Is the CCSD density matrix that of any state? Carbonyl fluoride (COF₂) with C–F1 at 1.6 Å, (6e, 6o)

The model geometry is planar C2v, with these bond lengths in Å: each C–F 1.32; C–O 1.16. Angle: F1–C–F2 107°. From there C–F1 is set to 1.6 Å, the pieces moving rigidly. H is the Coulomb Hamiltonian of 6 electrons in the 6 natural orbitals of a ¹A′ CASSCF/cc-pVDZ solution, with 13 inner orbitals (11 a′, 2 a″) kept full. This finite model is defined by its integrals in double precision, and its lower bounds say nothing about the continuum.

Orbitals (Cs labels; main atomic weights):
1 (a′): σ(C–F2); F2 2p 68%, C 2p 16%
2 (a′): σ(C–F1); F1 2p 70%, C 2p 18%
3 (a″): π(C–O); O 2p 66%, C 2p 32%
4 (a′): σ*(C–F1); C 2s 29%, F1 2p 26%, C 2p 26%
5 (a″): π*(C–O); C 2p 60%, O 2p 32%
6 (a′): σ*(C–F2); C 2p 44%, F2 2p 18%, non-valence 17%

The determinant Φ with occupations |222000⟩ lies at −311.5768 hartree. E is H's lowest singlet eigenvalue, in millihartree (mEh) from there, and −E will be called the correlation energy. Which positivity conditions do the CCSD moments break, and does that take the CCSD energy below E?

Energy bounds are rounded outwards (lower ones down, upper ones up), and the Hartree–Fock, MP2, CCSD and CCSD(T) energies towards E. The bounds' gaps, and the percentages that follow, come from the printed numbers.

⟨H⟩ is linear in the one- and two-electron density matrices (the moments), so its minimum under conditions that every state obeys is a lower bound, here certified in interval arithmetic. The minimizing moments are called the optimum. With annihilators a, occupations n = a†a and their total N, ⟨B†B⟩ ≥ 0 for any linear combination B of monomials aa (D), a†a† (Q) or a†a (G). For aaa (T1) or a†aa (T2), the three-electron terms cancel in ⟨B†B + BB†⟩ ≥ 0. The moments are spin-invariant, and obey the sum rules ⟨X(N − 6)⟩ = ⟨XS_z⟩ = 0 for X = 1 or a†a.

Full CI (95 ¹A′ functions) gives a state Ψ with the leading weights |222000⟩ 0.933, |220020⟩ 0.027, |202200⟩ 0.025, |022002⟩ 0.0053, |022101⟩ 0.0032, |202101⟩ 0.0012. Ψ proves E ≤ −96.119 and is numerically exact, so a lower bound's gap to that is its own slack. MP2, CCSD (iterated from the CISD amplitudes) and CCSD(T) are floating-point values for the same H, on the restricted Hartree–Fock solution that Φ relaxes to. Its HOMO–LUMO gap is 0.89 hartree. In mEh from Φ, it lies at −0.648, MP2 at −61.977, CCSD at −95.960 and CCSD(T) at −96.139.

The CCSD moments are symmetrized matrix elements between its left (Λ) and right states. They obey the sum rules and give its energy, but since the two states differ, squares need not be positive. Like the optima, they are uncertified. In this selection, n with no arrow counts both spins.
rounded mean of | Ψ | CCSD | DQG+T1+T2 | DQG
n₁ | 1.979 | 1.979 | 1.979 | 1.977
n₂ | 1.943 | 1.943 | 1.943 | 1.941
n₃ | 1.942 | 1.942 | 1.942 | 1.939
n₄ | 0.060 | 0.060 | 0.060 | 0.062
n₅ | 0.058 | 0.058 | 0.058 | 0.061
n₆ | 0.018 | 0.018 | 0.018 | 0.019
a†₅↑a†₅↓a₃↓a₃↑ | −0.165 | −0.165 | −0.165 | −0.168
a†₄↑a†₄↓a₂↓a₂↑ | −0.159 | −0.158 | −0.159 | −0.162
a†₆↑a†₆↓a₁↓a₁↑ | −0.075 | −0.075 | −0.075 | −0.079

An eigenvalue is the least value of a condition's mean square over B with coefficients of norm 1. For the CCSD moments:
condition | eigenvalue | its operator B
D | −0.00005 | 0.62 a₆↓a₆↑ + 0.42 a₆↓a₄↑ − 0.42 a₆↑a₄↓ − 0.39 a₅↓a₅↑ + 0.32 a₄↓a₄↑ + …
Q | −0.00006 | 0.63 a†₃↑a†₃↓ − 0.50 a†₂↑a†₂↓ + 0.34 a†₁↑a†₂↓ − 0.34 a†₁↓a†₂↑ − 0.30 a†₁↑a†₁↓ + …
G | −0.00012 | 0.69 a†₃↑a₅↓ + 0.59 a†₂↑a₄↓ − 0.26 a†₁↑a₄↓ + 0.24 a†₂↑a₆↓ + 0.17 a†₁↑a₆↓ + …
T1 | above −10⁻⁵ | –
T2 | −0.00013 | 0.46 n₄↓a₄↑ + 0.37 n₆↓a₄↑ − 0.30 n₆↓a₆↑ + 0.28 n₆↑a₄↑ + 0.23 n₁↑a₆↑ + …

CCSD violates D, for example on orbitals 4 [σ*(C–F1)] and 5 [π*(C–O)]. For B = a₅↑a₄↑, B†B = n₄↑n₅↑ has the mean 0.000827 in Ψ, but −0.000003 in CCSD.

CCSD violates Q, for example on orbitals 2 [σ(C–F1)], 3 [π(C–O)], 4 [σ*(C–F1)] and 5 [π*(C–O)]. Take B₁ = a†₄↑a†₅↓, B₂ = a†₄↓a†₅↑ and B₃ = a†₂↑a†₃↓.
rounded mean of | Ψ | CCSD
B₁†B₁ = (1−n₄↑)(1−n₅↓) = 1 − n₄↑ − n₅↓ + n₄↑n₅↓ | 0.942578 | 0.941869
B₂†B₂ = (1−n₄↓)(1−n₅↑) = 1 − n₄↓ − n₅↑ + n₄↓n₅↑ | 0.942578 | 0.941869
B₃†B₃ = (1−n₂↑)(1−n₃↓) = 1 − n₂↑ − n₃↓ + n₂↑n₃↓ | 0.001245 | 0.000476
B₁†B₂ = a₅↓a₄↑a†₄↓a†₅↑ = a†₄↓a†₅↑a₅↓a₄↑ | −0.000630 | −0.000645
B₁†B₃ = a₅↓a₄↑a†₂↑a†₃↓ = a†₂↑a†₃↓a₅↓a₄↑ | 0.015567 | 0.015399
B₂†B₃ = a₅↑a₄↓a†₂↑a†₃↓ = a†₂↑a†₃↓a₅↑a₄↓ | −0.014750 | −0.015049
For B = B₁ − B₂ − 56B₃, the last column gives ⟨B†B⟩ = 0.941869 + 0.941869 + 3136×0.000476 + 2×0.000645 − 112×0.015399 − 112×0.015049 = −0.032412, against 2.395232 in Ψ.

CCSD violates G, for example on orbitals 2 [σ(C–F1)], 3 [π(C–O)], 4 [σ*(C–F1)] and 5 [π*(C–O)]. Take B₁ = a†₄↑a₃↓, B₂ = a†₃↑a₄↓ and B₃ = a†₂↑a₅↓.
rounded mean of | Ψ | CCSD
B₁†B₁ = n₃↓(1−n₄↑) = n₃↓ − n₃↓n₄↑ | 0.942347 | 0.941614
B₂†B₂ = (1−n₃↑)n₄↓ = n₄↓ − n₃↑n₄↓ | 0.001162 | 0.000335
B₃†B₃ = (1−n₂↑)n₅↓ = n₅↓ − n₂↑n₅↓ | 0.001058 | 0.000266
B₁†B₂ = a†₃↓a₄↑a†₃↑a₄↓ = −a†₃↑a†₃↓a₄↓a₄↑ | 0.003481 | 0.003393
B₁†B₃ = a†₃↓a₄↑a†₂↑a₅↓ = −a†₂↑a†₃↓a₅↓a₄↑ | −0.015567 | −0.015399
B₂†B₃ = a†₄↓a₃↑a†₂↑a₅↓ = −a†₂↑a†₄↓a₅↓a₃↑ | −0.000141 | −0.000136
For B = B₁ + 15B₂ + 59B₃, the last column gives ⟨B†B⟩ = 0.941614 + 225×0.000335 + 3481×0.000266 + 30×0.003393 − 118×0.015399 − 1770×0.000136 = −0.013077, against 2.904649 in Ψ.

The lower bounds L are:
conditions | L | gap over −E | seconds
DQ | −179.535 | 87% | 0.05
DQG | −99.925 | 4.0% | 0.06
DQG+T1 | −96.679 | 0.58% | 0.1
DQG+T1+T2 | −96.165 | 0.048% | 0.6
Each comes with an identity ⟨H⟩ − L = a sum of squares, which holds for any moments that obey the sum rules. Split by condition, the certificates found give, in mEh:
certificate | moments | D | Q | G | T1 | T2 | rounding | ⟨H⟩ − L
DQ | Ψ | 40.135 | 43.279 | – | – | – | 0.002 | 83.416
DQ | CCSD | 40.016 | 43.559 | – | – | – | 0.000 | 83.575
DQG | Ψ | 0.479 | 0.443 | 2.883 | – | – | 0.001 | 3.806
DQG | CCSD | 0.445 | 0.437 | 3.083 | – | – | 0.000 | 3.965
DQG+T1 | Ψ | 0.051 | 0.004 | 0.270 | 0.233 | – | 0.002 | 0.560
DQG+T1 | CCSD | 0.018 | 0.009 | 0.444 | 0.248 | – | 0.000 | 0.719
DQG+T1+T2 | Ψ | 0.002 | 0.001 | 0.019 | 0.001 | 0.022 | 0.001 | 0.046
DQG+T1+T2 | CCSD | 0.005 | 0.003 | 0.027 | 0.002 | 0.168 | 0.000 | 0.205

CCSD is at least 0.159 mEh above E (about 0.17% of −E), although no state has its moments. CCSD(T) lies within the last pair of printed bounds, which do not say on which side of E it is. MP2 is at least 34.142 mEh above E (about 36% of −E).